Bounds on the magnetization of the t–J–V model on the ladder with decorated rungs at n = 8/9

Spin-½ electrons move on an infinite one-dimensional lattice with sites A, B and C in each cell, and the operators c are projected so that no site is doubly occupied. Each cell's bonds, with the far end's cell offset in brackets, are of two types:
  α (legs): A–A(1), C–C(1)
  β (rungs): A–B, B–C
Coordination numbers are 3 for A and C, and 2 for B.

  H = Σ_bonds [−t T_ij + V n_i n_j + J(S_i·S_j − (1/4) n_i n_j)],

with T_ij = Σ_σ (c†_iσ c_jσ + h.c.), n_i = n_i↑ + n_i↓ and S_i the spin at i. Here t = 1, V = 1 and J = 0.4. There are n = 8/9 electrons per site, or 8/3 per cell. Let m be twice the total Sᶻ per site, and e(m) the lowest energy per site at that m. How large can m be in a ground state, with and without a field term −b m?

Bounds are rounded outwards (lower ones down, upper ones up), the lines' intercepts down and trial values Φ up; a tiny safety margin can shift even round values. Percentages come from the printed numbers, and the percentage of saturation is rounded up.

Lower bounds come from Anderson's argument. In a symmetry-averaged state equivalent terms have equal means, so one cell of H − μ Σ n_i − 2bSᶻ has the same mean as any cluster operator h with the same total coefficient for each type of term. That mean is at least the lowest level of h over all particle numbers. The equivalent sites are A ~ C. The coefficients are optimized on the sites A0 B0 C0 A1 C1, and then on A0 C0 A1 B1 C1 A2 B2 C2 A3 C3, there with T_ij and S_i·S_j allowed on further pairs, in 12 s a point. Sites are named by position, so B1 is site B of cell 1. Upper bounds are from matrix-product states of bond dimension up to 56. The gap between the two is given relative to the energy 0.4382 that the lowest trial state gains over uncorrelated sites, filled at random. These have energy 0.9481.

At m = 2/9, with sites numbered from 1 as listed, the coefficients on five sites, at μ = 4.66 and b = 0.2, round to
  h = −2(T_14 + T_35)/2 − 2(T_12 + T_23)/2 + 0.8(S_1·S_4 + S_3·S_5)/2 + 0.8(S_1·S_2 + S_2·S_3)/2 + 1.8(n_1 n_4 + n_3 n_5)/2 + 1.8(n_1 n_2 + n_2 n_3)/2 − 5.99(n_1 + n_3)/2 − 3.33(n_4 + n_5)/2 − 4.66 n_2 − 0.6(Sᶻ_1 + Sᶻ_3)/2 − 0.2(Sᶻ_4 + Sᶻ_5)/2 − 0.4 Sᶻ_2.
With 0, 1, 2, … electrons the lowest levels are about 0.00, −5.72, −8.89, −11.06, −11.262, −11.263. The proved minimum gives e ≥ [−11.2631 + 4.66 × 8/3 + 0.2 × 2/3]/3 = 0.4323. A separate certificate, not shown, has less rounded coefficients, and its own minimum over all particle numbers gives 0.4328.

At m = 7/9, the coefficients on five sites, at μ = 5.01 and b = 0.56, round to
  h = −2(T_14 + T_35)/2 − 2(T_12 + T_23)/2 + 0.8(S_1·S_4 + S_3·S_5)/2 + 0.8(S_1·S_2 + S_2·S_3)/2 + 1.8(n_1 n_4 + n_3 n_5)/2 + 1.8(n_1 n_2 + n_2 n_3)/2 − 6.42(n_1 + n_3)/2 − 3.6(n_4 + n_5)/2 − 5.01 n_2 − 1.43(Sᶻ_1 + Sᶻ_3)/2 − 0.81(Sᶻ_4 + Sᶻ_5)/2 − 1.12 Sᶻ_2.
The levels are about 0.00, −6.35, −9.87, −12.43, −12.705, −12.710. The proved minimum gives e ≥ [−12.7101 + 5.01 × 8/3 + 0.56 × 7/3]/3 ≥ 0.6521. A separate certificate with less rounded coefficients gives 0.6535.

The table's other lower bounds, including all those on 10 sites, come from separate certificates that are not shown. Unless stated otherwise, what follows uses the better lower bound in each row. Full polarization is m = 8/9. Each certificate holds at every m, as a line of slope b below e(m).
m | lower bound, 5 sites | lower bound, 10 sites | upper bound | gap | the better bound's line
0 | 0.4091 | 0.4831 | 0.5099 | 6.1% | 0.4831
2/9 | 0.4328 | 0.5013 | 0.5298 | 6.5% | 0.4673 + 0.153m
4/9 | 0.4930 | 0.5496 | 0.5768 | 6.2% | 0.4216 + 0.288m
5/9 | 0.5444 | 0.5863 | 0.6116 | 5.8% | 0.3757 + 0.379m
2/3 | 0.5971 | 0.6301 | 0.6527 | 5.2% | 0.3474 + 0.424m
7/9 | 0.6535 | 0.6782 | 0.6985 | 4.6% | 0.339 + 0.436m
8/9 | 0.7153 | 0.7279 | 0.7480 | 4.6% | –
At full polarization any large enough b will do, so no line is listed.

Without a field, no line may lie above a trial energy at the ground state's m. Here the state with m = 0 reaches 0.5099, so m ≤ (0.5099 − 0.4673)/0.153 ≤ 0.28. That is 32% of saturation at most. By convexity and spin reversal e(0) is the minimum, so full polarization costs at least 0.7279 − 0.5099 = 0.218 and at most 0.7480 − 0.4831 = 0.2649 per site. To beat the state with m = 5/9, saturation needs b ≥ (0.7279 − 0.6116)/(1/3) ≥ 0.348.

In a field, m minimizes e − bm. A line a + sm and a trial value Φ of e − bm then require a + (s − b)m ≤ Φ.
  At b = 0.08 the state with m = 0 reaches 0.5099, so m ≤ (0.5099 − 0.4216)/(0.288 − 0.08) ≤ 0.43.
  At b = 0.18 the state with m = 2/9 reaches 0.4898, so m ≤ (0.4898 − 0.3757)/(0.379 − 0.18) ≤ 0.58.
  At b = 0.26 the state with m = 4/9 reaches 0.4613, so m ≥ (0.4613 − 0.4831)/(0 − 0.26) ≥ 0.08 and m ≤ (0.4613 − 0.3474)/(0.424 − 0.26) ≤ 0.70.
  At b = 0.34 the state with m = 5/9 reaches 0.4228, so m ≥ (0.4228 − 0.4673)/(0.153 − 0.34) ≥ 0.23 and m ≤ (0.4228 − 0.3390)/(0.436 − 0.34) ≤ 0.88.

Convexity also brackets the field that holds a given m between chords (lower limits under 0.01 are left out):
  m = 2/9: b ≤ (0.6116 − 0.5013)/(1/3) ≤ 0.34
  m = 4/9: b ≥ (0.5496 − 0.5099)/(4/9) ≥ 0.08 and b ≤ (0.7480 − 0.5496)/(4/9) ≤ 0.45
  m = 5/9: b ≥ (0.5863 − 0.5298)/(1/3) ≥ 0.16 and b ≤ (0.7480 − 0.5863)/(1/3) ≤ 0.49
  m = 2/3: b ≥ (0.6301 − 0.5768)/(2/9) ≥ 0.23 and b ≤ (0.7480 − 0.6301)/(2/9) ≤ 0.54
  m = 7/9: b ≥ (0.6782 − 0.5768)/(1/3) ≥ 0.30 and b ≤ (0.7480 − 0.6782)/(1/9) ≤ 0.63